A spin glass with unequal bonds on the Shastry–Sutherland lattice, repeating every 24 sites

The infinite Shastry–Sutherland lattice has sites (1,−2), (−2,−1), (2,1), (−1,2), repeated with periods (6,0) and (0,6), with metric R² = x² + y². Spins σ = ±1 have H = −Σ J σσ′, with bonds on the pairs at R² = 8 and those at 10. The couplings have periods (18,0) and (0,12). A cell's sites are a (1,−2), b (7,−2), c (13,−2), d (−2,−1), e (4,−1), f (10,−1), g (2,1), h (8,1), i (14,1), j (−1,2), k (5,2), l (11,2), m (1,4), n (7,4), o (13,4), p (−2,5), q (4,5), r (10,5), s (2,7), t (8,7), u (14,7), v (−1,8), w (5,8), x (11,8). Two letters name a bond, which may cross into the next cell. Unless listed, J = 1.

Sample 1: J = −1 on bt, cf, fl, hn, lo, sv, tw; J = −2 on ci, cx, kn, nt; J = 2 on bw, cd, gk, hl, or, tx; J = −3 on ag, ek, hk, mp, mq, nr; J = 3 on ad, ae, as, be, di, dj, eg, gm, il, io, jp, ms, ou, sw.
Sample 2: J = −1 on dv, hl, ms, nq, sv; J = 2 on av, bw, ci, gk, mq, or, pv, sw, tx; J = −3 on il, mp; J = 3 on ad, ag, as, bt, cd, cf, cu, cx, dj, fl, hk, hn, jp, qw.
Sample 3: J = −1 on ad, bf, bh, cf, fh, jp, kn, nq; J = −2 on di, nr, rt; J = 2 on av, fl, gk, gm, hl, il, qs, qw, tx; J = −3 on io; J = 3 on as, bt, cx, dv, ek, ew, fx, hk, lo, mp, ms, pv, rx.
Sample 4: J = −1 on ag, bt, bw, cx, dv, fh, fx, gm, nq, ou, qw, tx, uv; J = −2 on nr, qs; J = 2 on ae, cu, hl, sw; J = −3 on hn, io, kn, tw; J = 3 on be, bh, ci, ek, gj, lr, mp, mq, nt, pv, ux.

Bound each sample's ground-state energy per cell, E₀, over all configurations of the infinite lattice.

Per cell, E = −S + 2W, where S is the sum of the strengths |J|, and W is that sum over the broken (positive) terms. A loop with a negative product of J is frustrated: it must break a bond. If such loops are weighted so that those through each term add to at most its strength, their total weight is at most W. Those tried here repeat no letter, and loops must close in the infinite lattice.

Sample 1 has S = 110. Its shortest candidates have 3 terms (aeg, asv, cdi, cux, egk, fhl, hkn, ilo, jmp, knq, lor, mqs), and the best weights give W ≥ 13. Breaking av, cd, cu, eg, fh, hn, jm, kq, lo, qs in every cell would pay for these, but gives advs no break. Allowing up to 4, 5 terms (22, 48 candidates) gives 16, 18.
The certificate puts weight 2 on aeg, cdi; 1 on cux, egk, fhl, hkn, ilo, jmp, mqs, advs, adjg, bfxt, gkqm, mqws, asmpv, hknrl. So E₀ ≥ −110 + 2·18 = −74.
Setting σ = +1 only on f, g, k, m, n, q, s, w, and reversing all spins with each step of (0,12), breaks av, bf, ci, cu, dv, eg, fh, gj, jm, kn, lo, mq, so W = 18 and E₀ = −74. The shortest loops proved 72% of W.

Sample 2 has S = 101. Its shortest candidates have 3 terms (adv, asv, fhl, ilo, jmp, knq, mqs), and the best weights give W ≥ 7. Breaking dv, fh, io, jm, kn, ms, sv in every cell would pay for these, but gives bflh no break. Allowing up to 4, 5, 6 terms (17, 35, 85 candidates) gives 10, 10, 11.
The certificate puts weight 2 on cfli; 1 on asv, fhl, ilo, jmp, knq, cdvu, gjpm, mqws, asqmpv. So E₀ ≥ −101 + 2·11 = −79.
Setting σ = +1 on the whole cell breaks dv, hl, il, mp, ms, nq, sv, so W = 11 and E₀ = −79. The shortest loops proved 64% of W.

Sample 3 has S = 100. Its shortest candidates have 3 terms (adv, bfh, cdi, cfx, dij, fhl, hkn, ilo, jmp, rtx), and the best weights give W ≥ 11. Breaking ad, cd, cf, dj, fh, hn, il, jm, rt in every cell would pay for these, but gives bfxt no break. Allowing up to 4, 5, 6 terms (22, 40, 98 candidates) gives 13, 27/2, 14.
The certificate puts weight 2 on ilo, rtx; 1 on adv, cdi, cfx, dij, fhl, hkn, jmp, nqwt, bhkew, bekhlf. So E₀ ≥ −100 + 2·14 = −72.
Setting σ = +1 only on i, n breaks ad, bf, bh, cf, ci, fh, hn, ij, il, jp, nt, rt, so W = 14 and E₀ = −72. The shortest loops proved 79% of W.

Sample 4 has S = 96. Its shortest candidates have 3 terms (adv, aeg, bew, bfh, btw, cux, fhl, gjm, ilo, mqs, nrt, opu, puv, rtx), and the best weights give W ≥ 10. Breaking ad, ag, bw, cx, fh, gm, il, ms, pu, rt in every cell would pay for these, but gives bfxt no break. Allowing up to 4, 5 terms (26, 48 candidates) gives 14, 15.
The certificate puts weight 1 on aeg, adv, bew, cux, fhl, gjm, ilo, mqs, nrt, puv, cfxu, ijpo, nqwt, orxu, mpvsq. So E₀ ≥ −96 + 2·15 = −66.
Setting σ = −1 only on n, o, t breaks ag, bw, cx, dv, fh, fx, gm, lo, op, or, qs, qw, rt, uv, so W = 15 and E₀ = −66. The shortest loops proved 67% of W.

All this took 0.3 s, with the cell's loops already listed.